Relaxation rate of a birth–death process with stimulated and spontaneous emission

A count n = 0, 1, 2, … rises by one at rate b(n) = 2n(n − 1) + 2(n + 1) (pairwise autocatalysis + stimulated and spontaneous emission) and falls by one at rate d(n) = n + 0.5n(n − 1) + 0.2n(n − 1)(n − 2) (decay + pairwise competition + three-body loss). Bound the generator's gap Δ, with no cut-off on n.

Bounds are rounded outwards (lower ones down, upper ones up), and the constant B in Hardy's inequality is rounded up. Percentages come from the printed bounds.

For any observable f, the differences f(n+1) − f(n) decay under a tridiagonal matrix whose row n is −d(n), a(n) = b(n) + d(n+1), −b(n+1). Constants drop out, so its lowest level is Δ. A positive trial vector with successive ratios v(n) gives Chen's Barta-type bound Δ ≥ inf κ(n), κ = a(n) − d(n)/v(n−1) − b(n+1)v(n).
With v = 1, κ = 0.6n² − 3.6n − 1, and runs −1, −4, −5.8, −6.4, −5.8, −4, …. Its least value is at n = 3, and gives no bound.

From π(n+1)/π(n) = b(n)/d(n+1), the equilibrium π runs 0.015, 0.030, 0.040, 0.055, 0.074, 0.094, 0.108, 0.114, 0.111, 0.099, 0.081, 0.062, 0.044, 0.030, 0.019, 0.011, 0.0062, 0.0033, …, with median 7. Hardy's inequality gives Δ ≥ 1/(4B), where B is the largest product of a tail's probability and the resistance Σ1/(πb) between it and the median. From the unrounded π, the largest on each side are 0.01486 × 46.21 for n ≤ 0 and 0.2602 × 0.2184 for n ≥ 10. So Δ ≥ 1/(4 × 0.687) ≥ 0.363.

To force κ ≥ x, take p(n) = b(n+1)v(n) from the pivots p(n) = a(n) − x − b(n)d(n)/p(n−1):
n | b | d | a | p at x = 1.21, rounded down | at 1.23, up
0 | 2 | 0 | 3 | 1.79 | 1.77
1 | 4 | 1 | 7 | 3.555 | 3.511
2 | 10 | 3 | 17.2 | 7.551 | 7.426
3 | 20 | 7.2 | 34.8 | 14.51 | 14.18
4 | 34 | 14.8 | 61 | 25.11 | 24.29
5 | 52 | 27 | 97 | 39.87 | 37.97
6 | 74 | 45 | 144 | 59.26 | 55.07
7 | 100 | 70 | 203.2 | 83.86 | 74.86
8 | 130 | 103.2 | 275.8 | 114.6 | 95.36
9 | 164 | 145.8 | 363 | 153.1 | 111.1
10 | 202 | 199 | 466 | 202.2 | 103
11 | 244 | 264 | 586 | 266.2 | −40.62
12 | 290 | 342 | 724.2 | 350.4 | –
13 | 340 | 434.2 | 881.8 | – | –
As p(12) ≥ b(13), continue with v = 1. Then κ(13 + j) − 1.21 ≥ 0.6j² + 12j + 52.39 ≥ 0, so Δ ≥ 1.21. The pivot −40.62 shows that a finite block has a level at or below 1.23, so Δ ≤ 1.23.

The same two tests, with x optimized:
pivots kept | tail v | Δ ≥ | Δ ≤ | width over the best upper bound | seconds
3 | 1 | none | 1.78 | – | 0.03
6 | 1 | none | 1.36 | – | 0.05
9 | 1 | 0.548 | 1.258 | 58% | 0.04
13 | 1 | 1.2126 | 1.2250 | 1.0% | 0.04
16 | 1 | 1.21935 | 1.22065 | 0.11% | 0.04
19 | 1 | 1.21984 | 1.21996 | 0.0098% | 0.03
22 | 1 | 1.21988 | 1.21989 | <0.001% | 0.05

So 1.21988 ≤ Δ ≤ 1.21989, a width of under 0.001% of the upper bound. Hardy reaches 30% of that bound. The test function n has ⟨b⟩/Var n ≈ 133.40/12.015, about 9.10 times that bound (uncertified).